Two-sided bounds on the ionization energies of cyclic S₃

S₃ is an equilateral triangle in the yz plane with a vertex on the z axis. It has S–S = 2.12 Å. Ĥ is the Coulomb Hamiltonian of 12 electrons (36 more are frozen) in 9 orbitals: 5a₁′² 2a₂″² 6e′⁴ 2e″⁴ of Hartree–Fock (RHF) in cc-pVDZ, and the 3 virtual combinations closest to the STO-3G space. Its rounded integrals define a finite-basis problem, not the continuum one. Energies are in eV, with totals counted from E(RHF) = −1192.552 Eh. The Fock levels are 5a₁′ −14.64, 2a₂″ −14.46, 6e′ −12.92, 2e″ −9.81, 2a₂′ 2.87 and 7e′ 5.40. Percentages are uncertified weights of vectors in excitations i → a of the RHF determinant (only the largest are listed).

ψ is the lowest of 666 ¹A₁ states (in C₂v). Bound the vertical ionization energies I₁ ≤ I₂ ≤ …, counted within each symmetry, to ²B₁ and ²B₂ states of S₃⁺ in the same orbitals, with trial spaces of up to n + 1 holes and n particles (1h, 2h1p, …) and sharp floors under higher levels. Bounds are rounded outwards. Widths are taken from the printed bounds; other table entries, intermediate steps and diagnostics use unrounded values.

As exceptions, the intervals for I + ε and comparisons between bounds come from the printed numbers. In the tables, the Ritz value θ₁ is an upper bound, and so is rounded up.

A converged Temple bound fixes ψ's energy at −1.6816. Counted from there, Ritz values θ_j are upper bounds on I_j. Let W be the Gram matrix of their residuals, with W₁₁ = σ₁². Let β_m be level m + 1, rounded down after an untimed diagonalization and proved by a Cholesky factorization, so that I_(m+1) ≥ β_m. If θ_m < β_m, the eigenvalues of the m×m matrix θ_j δ_jk − W_jk/√((β_m − θ_j)(β_m − θ_k)) are lower bounds on I₁ to I_m (Lehmann; Temple for m = 1).

²B₁ has 1500 states, beginning with 89% 2e″ hole, 81% 2a₂″ hole, 71% 6e′ 2e″ → 2a₂′ and 71% 2e″³ → 2a₂′², and β₁ = 12.93, β₂ = 15.84 and β₃ = 16.35. The bare 2e″ hole has θ = 9.809 + 1.682, and 35% of its variance is from 2h1p terms; its largest part is 19% 5a₁′ 6e′ 2e″ → 2a₂′ 7e′. At 3h2p, θ₁ = 9.022, θ₂ = 13.233, W₁₁ = 7.208, W₂₂ = 9.465 and |W₁₂| = 0. Temple gives I₁ ≥ 9.022 − 7.208/(12.93 − 9.022) ≈ 7.17. For m = 2 the diagonal is 9.022 − 7.208/6.818 = 7.96 and 13.233 − 9.465/2.607 = 9.60, so I₁ ≥ 7.96 and I₂ ≥ 9.60.
space | size | ms | θ₁ | σ₁ | I₁ ≥ (m = 1) | I₁ ≥ (m = 2) | I₁ ≥ (m = 3) | I₂ without β₁
1h | 2 | 6 | 11.50 | 8.11 | −34.17 | – | – | ≤ 16.14
2h1p | 28 | 9 | 10.19 | 5.72 | −1.76 | −4.02 | – | [4.39, 14.20]
3h2p | 202 | 12 | 9.03 | 2.68 | 7.17 | 7.96 | – | [9.60, 13.24]
4h3p | 638 | 55 | 8.88 | 1.22 | 8.50 | 8.65 | 8.67 | [12.52, 12.97]
5h4p | 1176 | 280 | 8.838 | 0.342 | 8.808 | 8.820 | 8.821 | [12.882, 12.936]
6h5p | 1446 | 590 | 8.8356 | 0.129 | 8.8314 | 8.8331 | 8.8333 | [12.9294, 12.9326]
At 6h5p, m = 3 is 1.8 times as tight as Temple.

²B₂ has 1524 states, beginning with 74% 2e″² → 2a₂′, 87% 6e′ hole, 53% 2e″² → 7e′ and 84% 2e″² → 7e′, and β₁ = 13.05, β₂ = 13.07 and β₃ = 13.49. The bare 6e′ hole has θ = 12.917 + 1.682, and 17% of its variance is from 2h1p terms; its largest part is 27% 5a₁′ 6e′² → 2a₂′ 7e′. At 4h3p, Temple gives I₁ ≥ 12.311 − 1.698²/(13.05 − 12.311) ≈ 8.4.
space | size | ms | θ₁ | σ₁ | I₁ ≥ (m = 1) | I₁ ≥ (m = 2) | I₁ ≥ (m = 3) | I₂ without β₁
1h | 1 | 3 | 14.60 | 5.92 | – | – | – | –
2h1p | 29 | 8 | 14.04 | 6.23 | – | – | – | ≤ 14.23
3h2p | 200 | 11 | 12.99 | 3.59 | −182 | – | – | ≤ 13.25
4h3p | 664 | 63 | 12.32 | 1.70 | 8.41 | – | 5.80 | [9.85, 13.08]
5h4p | 1197 | 280 | 12.25 | 0.694 | 11.64 | 8.88 | 11.36 | [11.87, 13.06]
6h5p | 1473 | 580 | 12.2358 | 0.106 | 12.2219 | 12.2198 | 12.2267 | [13.033, 13.055]
At 6h5p, m = 3 is 1.5 times as tight as Temple. At 5h4p, m = 2 is 5.5 times looser than Temple.

The best bounds, including those from β, compare with Koopmans' theorem (ε is the Fock level, as rounded) as follows, for the distinct tabulated levels enclosed to within 2 eV:
state | largest part | I | width/I | Koopmans' −ε | I + ε
1 ²B₁ | 89% 2e″ hole | [8.8333, 8.8356] | 0.026% | 9.81 | [−0.9767, −0.9744]
1 ²B₂ | 74% 2e″² → 2a₂′ | [12.2267, 12.2358] | 0.074% | – | –
2 ²B₁ | 81% 2a₂″ hole | [12.93, 12.9326] | 0.020% | 14.46 | [−1.5300, −1.5274]
2 ²B₂ | 87% 6e′ hole | [13.05, 13.055] | 0.038% | 12.92 | [0.130, 0.135]

So 2 ²B₁ lies at least 0.1174 eV below 2 ²B₂, against Koopmans' order.